Planar squeezing of a spin 7: bounds from sums of squares

How closely can a spin have both S_x = 5 and S_y = 0? The mean of (S_x − 5)² + 4 S_y² is that of H + 25. On the 15 states of S = 7, with [S_x, S_y] = iS_z,
H = S_x² + 4 S_y² − 10 S_x.
Bound the lowest eigenvalue E.

Bounds are rounded outwards (lower ones down, upper ones up). Gaps and percentages come from the printed numbers, unless stated otherwise.

A coherent state along the unit vector n has ⟨S_x²⟩ = 45.5 n_x² + 3.5, so ⟨H⟩ = 45.5 n_x² + 182 n_y² − 70 n_x + 17.5. At n = (√0.5904, 0, 0.64), E ≤ −9.42. At the unrounded minimum the curvatures of ⟨H⟩/S are 5.308 and 52.00, so harmonic fluctuations would lower its −9.423 by (√52.00 − √5.308)²/4, to −15.443 (uncertified). With m the projection on the unrounded best n, the states m = 6 and 5 lie 28.7 and 54.1 above m = 7, and |⟨7|H|5⟩| ≈ 17.1. Mixing m ≥ 5 gives E ≤ −14.407, m ≥ 3 gives E ≤ −15.851 and m ≥ −1 gives E ≤ −17.463.

Berezin–Lieb. H is an integral over coherent-state projectors, which resolve the identity, of a function found by S_x → 8 n_x and S_x² → 8·8.5 n_x² − 4. So E is at least that function's minimum on the sphere. The function is 68 n_x² + 272 n_y² − 80 n_x − 20. Completing squares, E ≥ −20 − 40²/68 ≥ −43.53.

Real squares. No multiple of the Casimir S_x² + S_y² + S_z² = 56 is needed. Completing each square, E ≥ 0 − 5² ≥ −25.00. Equality would need the sharp values S_x = 5 and S_y = 0, against ΔS_y ΔS_z ≥ |⟨S_x⟩|/2 = 2.5.

Complex squares are positive too, and bring in the commutators:
A = 1.01 S_x − 4.9, A†A = 1.0201 S_x² − 9.898 S_x + 24.01,
B = 0.01 S_z − 0.2 iS_y, B†B = 0.04 S_y² + 0.0001 S_z² − 0.002 S_x.
With 0.01 times the Casimir,
H + 0.56 = 1.01 S_x² + 4.01 S_y² + 0.01 S_z² − 10 S_x = A†A/1.01 + B†B/0.01 + r S_y² − 4.9²/1.01,
where r = 4.01 − 0.2²/0.01 ≈ 0.010 > 0. So E ≥ −0.56 − 4.9²/1.01 ≥ −24.34.

Diagonalization gives E ≤ −18.84369, which is about 9.42 below the best coherent state's −9.423. Gaps are shares of that 9.42. The ground state's unrounded moments give ⟨A†A/1.01⟩ ≈ 4.0, ⟨B†B/0.01⟩ ≈ 1.5 and ⟨r S_y²⟩ ≈ 0.0063. The harmonic estimate is too high by 36%. The best sums of squares of polynomials of degree d in the spin give these bounds, beside the (uncertified) moments of their dual solutions. Each row has its own certificate, which isn't printed, so d = 1 can beat the rounded squares above.
d | operators | E ≥ | gap | ⟨S_x²⟩ | ⟨S_y²⟩ | ⟨S_z²⟩ | ⟨S_x⟩ | time
1 | 4 | −24.25937 | 57% | 22.64 | 0.17 | 33.19 | 4.76 | 20 ms
2 | 9 | −18.88133 | 0.40% | 37.36 | 0.62 | 18.02 | 5.87 | 60 ms
3 | 16 | −18.84378 | 0.00096% | 37.62 | 0.63 | 17.76 | 5.90 | 0.2 s
exact | – | −18.84370 | – | 37.62 | 0.63 | 17.76 | 5.90 | –

For other spins, with the linear terms multiplied by S/7, the energy, that scale and each method's gap are below. The row S = 7 uses the figures above, and the others unrounded ones.
S | E ≤ | scale | Berezin–Lieb | real squares | d = 1 | d = 2
7/2 | −3.07 | 4.53 | 305% | 70% | 58% | 0.25%
7 | −18.84 | 9.42 | 262% | 65% | 57% | 0.40%
14 | −85.89 | 17.2 | 281% | 82% | 77% | 1.9%
28 | −364.95 | 27.7 | 364% | 127% | 123% | 8.6%